Effective mass along ∇y from the ground state's density, in a rectangular lattice with plane group p2mg

In the infinite continuum, H = −∇² + (∇²√ρ)/√ρ has ground state √ρ, where

ρ = 1 − 0.3 C₁ + 0.4 C₂ + 0.4 C₃
C₁ = cos y
C₂ = sin x sin y
C₃ = cos 2x

The coordinates are the phases of the reciprocal basis vectors, in which ∇² = ∂x² + 1.5∂y². For small k along ∇y the lowest band is φ|k|². Bound φ = m/m*, which is also a mean-field condensate's superfluid fraction at this density.

Bounds are rounded outwards (lower ones down, upper ones up). Percentages come from the printed numbers.

For periodic u, the state √ρ exp(iκ(y + u)) has energy κ²J, where J = ⟨ρ|∇(y + u)|²⟩ is a mean over the cell. The best u is exact to order κ², so φ = min J/1.5. Subdividing the cell proves 0.09 ≤ ρ ≤ 1.71, so φ ≥ 0.09. By Cauchy–Schwarz, any conserved current also gives a lower bound. A uniform one gives φ ≥ 1/⟨1/ρ⟩ ≥ 0.71, and straight streamlines (Leggett) the mean of each line's harmonic mean, φ ≥ 0.88. At fixed y, ρ averages to 1 − 0.3 cos y, so the best u(y) gives the harmonic mean of that, φ ≤ 0.954.

Any u has a residual r = ∇·ρ∇(y + u), and correcting it would lower J by exactly ⟨r (−∇·ρ∇)⁻¹ r⟩. Replacing ρ there by its extremes puts the minimum between J − R/0.09 and J − R/1.71, where R = ⟨r (−∇²)⁻¹ r⟩. These eight waves are needed, with −∇²f = tf:

wave | t | mean square
f₁ = sin y | 1.5 | 1/2
f₂ = sin x cos y | 2.5 | 1/4
f₃ = sin x | 1 | 1/2
f₄ = cos 2x sin y | 5.5 | 1/4
f₅ = sin 2y | 6 | 1/2
f₆ = sin x cos 2y | 7 | 1/4
f₇ = cos 2x sin 2y | 10 | 1/4
f₈ = sin 3x cos y | 10.5 | 1/4

∇y·∇C₁ = −1.5 f₁, ∇y·∇C₂ = 1.5 f₂ and ∇y·∇C₃ = 0. So u = 0 has r = 0.45 f₁ + 0.6 f₂ and R = 0.45²×(1/2)/1.5 + 0.6²×(1/4)/2.5 ≈ 0.1035, giving 0.233 ≤ φ ≤ 0.960, which gains nothing from below. Next vary u in f₁ and f₂.

−∇·(C₁∇f₁) = (3/2) f₅
−∇·(C₂∇f₁) = −(3/2) f₆
−∇·(C₃∇f₁) = (3/2) f₄
−∇·(C₁∇f₂) = (1/2) f₃ + 2 f₆
−∇·(C₂∇f₂) = (3/4) f₅ − (5/4) f₇
−∇·(C₃∇f₂) = −(1/4) f₂ + (9/4) f₈

With coefficients c₁ and c₂, J = 1.5 − 0.45 c₁ − 0.3 c₂ + 0.75 c₁² + 0.6 c₂². Near its minimum, u = 0.3 f₁ + 0.25 f₂ has J ≈ 1.3950 and
r = 0.0375 f₃ − 0.18 f₄ + 0.06 f₅ + 0.33 f₆ + 0.125 f₇ − 0.225 f₈.
Then R ≈ 0.007961 (its largest parts being 49% from f₆, 18% from f₄ and 15% from f₈), so 0.871 ≤ φ ≤ 0.927. The best u has the symmetry of ∇y·∇ρ, and all such waves up to a cutoff give:

symmetrized waves in u | J/1.5 ≤ | φ ≥ | φ ≤ | width/(1 − φ) | time
3 with t ≤ 2.5 | 0.930 | 0.876 | 0.927 | 66% | 0.8 ms
7 with t ≤ 9 | 0.925 | 0.908 | 0.924 | 21% | 0.7 ms
16 with t ≤ 22.5 | 0.9227 | 0.9205 | 0.9226 | 2.7% | 0.6 ms
36 with t ≤ 50.5 | 0.92236 | 0.92212 | 0.92235 | 0.30% | 0.8 ms
81 with t ≤ 121 | 0.9223140 | 0.9223042 | 0.9223135 | 0.012% | 0.9 ms
179 with t ≤ 265.5 | 0.92231217 | 0.92231199 | 0.92231216 | 0.00022% | 2 ms

So 1.08423161 ≤ m*/m ≤ 1.08423182. Second order in ρ − 1 gives 1 − 0.1035/1.5, which is provably too high, by about 11% of 1 − φ. Along ∇x, φ lies in [0.8787, 0.8788], so that direction is heavier.

Changing the modulation gives:

ρ | second order | certified φ
1 − 0.15 C₁ + 0.2 C₂ + 0.2 C₃ | 0.9828 | [0.9822, 0.9823]
1 + 0.15 C₁ − 0.2 C₂ − 0.2 C₃ | 0.9828 | [0.9825, 0.9826]
1 + 0.4 C₂ + 0.4 C₃ | 0.9760 | [0.9729, 0.9730]
1 − 0.3 C₁ + 0.4 C₃ | 0.9550 | [0.9526, 0.9527]
1 − 0.3 C₁ + 0.4 C₂ | 0.9310 | [0.9272, 0.9273]